Temple and Lehmann bounds for a rounded cone in the g wave

In the continuum in three dimensions, H = −∇² + V(r) (ħ = 1, mass ½), with V(r) = √(1 + r²). Bound the lowest level E with ℓ = 4, using N-term polynomials in r times r⁵ e^(−1.5r) or in r² times r⁵ e^(−0.175r²) as reduced radial functions. Errors are relative to the kinetic energy.

Bounds are rounded outwards (lower ones down, upper ones up), and Temple's parameter ρ is rounded down. Errors and the gap come from the printed numbers.

Temple's bound, E ≥ ⟨H⟩ − σ²/(ρ − ⟨H⟩) with σ² = ⟨H²⟩ − ⟨H⟩², follows from (H − E)(H − ρ) ≥ 0. It needs a ρ above ⟨H⟩ and no higher than the rest of this sector's spectrum. Interval arithmetic shows V + 20/r² ≥ 12.721 + 0.2565/sinh²(0.12r) − 10.494 sech²(0.12r). That Pöschl–Teller potential, a constant plus α²s(s − 1)/sinh²(αr) − α²b(b + 1) sech²(αr) with α = 0.12, s = 4.75 and b = 26.5, adds −α²(b − s − 2n)² to that constant for n nodes. It therefore has its second level at 12.721 − (0.12·19.75)² ≈ 7.104, so take ρ = 7.1. For reference, node counting gives 5.92771519 < E < 5.92771520, with a kinetic energy near 1.89. The tables give the N-term Ritz upper bound, that state's variance and Temple bound, and Lehmann's lower bound. Brackets give errors from the middle of the node count's interval.

For u = r⁵ e^(−1.5r), Hu/u = 15/r − 2.25 + √(1 + r²). ⟨1/r⟩ = 0.3 and ⟨√(1 + r²)⟩ ≈ 3.8123904, so ⟨H⟩ ≈ 6.0623904. The square is 225/r² − 67.5/r + 6.0625 + r² + 30√(1 + r²)/r − 4.5√(1 + r²), so ⟨H²⟩ ≈ 22.50000 − 20.25000 + 6.06250 + 14.66667 + 31.44658 − 17.15576 ≈ 37.26999 and σ² ≈ 0.51741. Temple subtracts 0.51741/1.0376 ≈ 0.4987.
With u normalized and ru added, the matrices of 1, H and H² are S ≈ [[1, 3.66667], [3.66667, 14.6667]], H ≈ [[6.06239, 21.905], [21.905, 88.3535]] and G ≈ [[37.27, 131.414], [131.414, 534.752]]. From the unrounded entries, Ritz's equation is λ² − 13.6077λ + 45.6569 ≈ 0. Lehmann's bound, the best Temple bound in the span, is the root below ρ of det(G − ρH − λ(H − ρS)), here λ² − 17.8439λ + 70.2755 ≈ 0.
N | Ritz | its σ² | its Temple bound | Lehmann
1 | 6.07 (7.5%) | 0.517 | 5.56 (19%) | 5.56 (19%)
2 | 6.007 (4.2%) | 0.208 | 5.81 (6.2%) | 5.868 (3.2%)
3 | 5.9350 (0.39%) | 0.0497 | 5.892 (1.9%) | 5.907 (1.1%)
4 | 5.9350 (0.39%) | 0.0480 | 5.893 (1.8%) | 5.916 (0.62%)
6 | 5.92803 (0.017%) | 0.00427 | 5.9243 (0.18%) | 5.9260 (0.091%)
8 | 5.927735 (0.0010%) | 0.000160 | 5.92759 (0.0066%) | 5.927625 (0.0048%)
At N = 8 (1.3 s), the Ritz state's innermost 1% of probability carries 14% of σ², and its outermost 1% carries 66%.

For u = r⁵ e^(−0.175r²), Hu/u = 3.85 − 0.1225r² + √(1 + r²). ⟨r²⟩ = 110/7 ≈ 15.7143 and ⟨√(1 + r²)⟩ ≈ 4.00799, so ⟨H⟩ ≈ 5.932988. The square is 15.8225 + 0.05675r² + 0.01500625r⁴ + 7.7√(1 + r²) − 0.245r²√(1 + r²), so ⟨H²⟩ ≈ 15.822500 + 0.891786 + 4.379375 + 30.861511 − 16.742443 ≈ 35.21273 and σ² ≈ 0.01238. Temple subtracts 0.01238/1.167 ≈ 0.01061.
Adding r²u gives S ≈ [[1, 15.7143], [15.7143, 291.837]], H ≈ [[5.93299, 93.0865], [93.0865, 1781.73]] and G ≈ [[35.2127, 551.494], [551.494, 10938.1]]. From the unrounded entries, Ritz's equation is λ² − 13.0879346λ + 42.4497372 ≈ 0. Lehmann's is λ² − 14.00156λ + 47.84903 ≈ 0.
N | Ritz | its σ² | its Temple bound | Lehmann
1 | 5.9330 (0.28%) | 0.0124 | 5.9223 (0.29%) | 5.9223 (0.29%)
2 | 5.932600 (0.26%) | 0.012256 | 5.9221 (0.30%) | 5.9228 (0.26%)
3 | 5.927852 (0.0072%) | 0.000690 | 5.92726 (0.024%) | 5.92737 (0.018%)
4 | 5.927803 (0.0046%) | 0.000463 | 5.92740 (0.017%) | 5.92742 (0.016%)
6 | 5.9277197 (0.00024%) | 0.0000372 | 5.927687 (0.0015%) | 5.927688 (0.0014%)
8 | 5.92771567 (0.000025%) | 5.28×10⁻⁶ | 5.9277111 (0.00022%) | 5.9277112 (0.00021%)
At N = 8 (1.1 s), the Ritz state's innermost 1% of probability carries 43% of σ², and its outermost 1% carries 15%.

With ρ = 7.1, the tables give at best 5.9277112 ≤ E ≤ 5.92771567, a gap of 0.00024%.